Rabi model: seventh level of a sector

A doublet (σz = ±1, σ₊ = σ₋† = |↑⟩⟨↓|) couples to an untruncated oscillator a. In units of a's quantum,
H = a†a + 0.1σz + 0.2(a + a†)(σ₊ + σ₋).
Enclose the seventh-lowest eigenvalue E among the states that H connects to |0,↓⟩ (no quanta).

Bounds are rounded outwards (lower ones down, upper ones up). Gaps and percentage errors come from the printed numbers.

aσ₊ annihilates |0,↓⟩, and a†σ₊ and a†σ₋ alternately generate |0,↓⟩, |1,↑⟩, |2,↓⟩, |3,↑⟩, |4,↓⟩, …. In this chain d(n) = ⟨n|H|n⟩ and β(n) = ⟨n−1|H|n⟩², counting sites from 0.
|2j,↓⟩: d(2j) = 2j − 0.1, β(2j) = 0.04(2j).
|2j+1,↑⟩: d(2j+1) = (2j+1) + 0.1 = 2j + 1.1, β(2j+1) = 0.04(2j+1).
Thus d = −0.1, 1.1, 1.9, 3.1, 3.9, 5.1, 5.9, 7.1, … and β = 0, 0.04, 0.08, 0.12, 0.16, 0.2, 0.24, 0.28, ….

For any weight q > 0, a link can lower the energy by at most qψ(n)² + (β/q)ψ(n−1)², by a completed square. So H ≥ diag R, with R(n) = d(n) − q(n) − β(n+1)/q(n+1) and q(0) = 0. For the tail, q(2j) = 0.2(2j) and q(2j+1) = 0.125(2j+1) give
R(2j) = 2j − 0.1 − 0.2(2j) − 0.32 = 1.6j − 0.42,
R(2j+1) = 2j + 1.1 − 0.125(2j+1) − 0.2 = 1.75j + 0.775.
Beyond site 9, R(n) ≥ R(10) = 7.58 ≥ x = 5.939, so there the pivots of H − x, eliminated inwards by p(n) = d(n) − x − β(n+1)/p(n+1), are at least q(n). From q(10) = 2, rounding down:
p(9): 3.161 − 0.4/2 → 2.961
p(8): 1.961 − 0.36/2.961 → 1.839
p(7): 1.161 − 0.32/1.839 → 0.986
p(6): −0.039 − 0.28/0.986 → −0.323
p(5): −0.839 + 0.24/0.323 → −0.096
p(4): −2.039 + 0.2/0.096 → 0.044
p(3): −2.839 − 0.16/0.044 → −6.476
p(2): −4.039 + 0.12/6.476 → −4.021
p(1): −4.839 + 0.08/4.021 → −4.82
p(0): −6.039 + 0.04/4.82 → −6.031
With six negative pivots, Sylvester's law of inertia allows at most six levels below x, so E ≥ 5.939.

Cutting the chain after site 9 can only raise each level (Ritz). At x = 5.942, rounding up:
p(9): 3.158 → 3.158
p(8): 1.958 − 0.36/3.158 → 1.845
p(7): 1.158 − 0.32/1.845 → 0.985
p(6): −0.042 − 0.28/0.985 → −0.326
p(5): −0.842 + 0.24/0.326 → −0.105
p(4): −2.042 + 0.2/0.105 → −0.137
p(3): −2.842 + 0.16/0.137 → −1.674
p(2): −4.042 + 0.12/1.674 → −3.97
p(1): −4.842 + 0.08/3.97 → −4.821
p(0): −6.042 + 0.04/4.821 → −6.033
Seven are negative, so E < 5.942.

Likewise, with more digits and enough sites to converge, for levels 1 to 8:
level | uncoupled | lower | upper
1 | −0.1 | −0.1336 | −0.1335
2 | 1.1 | 1.0357 | 1.0358
3 | 1.9 | 1.8960 | 1.8961
4 | 3.1 | 3.0099 | 3.0100
5 | 3.9 | 3.9204 | 3.9205
6 | 5.1 | 4.9884 | 4.9885
7 | 5.9 | 5.9404 | 5.9405
8 | 7.1 | 6.9707 | 6.9708
Levels 2 and 3 stay at least 0.860 apart.

Levels 6 to 8 have the mean spacing D ≈ 0.991. Each row is a separate certificate, whose pivots keep more digits than the worked ones.
last site kept | lower (pivots) | upper (chain cut there) | gap/D | time
6 | 5.91 | 6.16 | 0.25 | 3 ms
7 | 5.936 | 5.967 | 0.031 | 3 ms
8 | 5.9369 | 5.9422 | 0.0053 | 3 ms
9 | 5.94039 | 5.94052 | 1.3e-4 | 3 ms
10 | 5.9404510 | 5.9404564 | 5.4e-6 | 3 ms
11 | 5.940454956 | 5.940455011 | 5.5e-8 | 2 ms

The uncertified eigenvector's largest weights are 56% on |6,↓⟩, 25% on |5,↑⟩ and 16% on |7,↑⟩, with ⟨a†a⟩ ≈ 5.92 and ⟨σz⟩ ≈ −0.181. Second-order perturbation theory about site 6 gives 5.9 + 0.24/0.8 − 0.28/1.2 ≈ 5.9667, which is too high by 2.6% of D.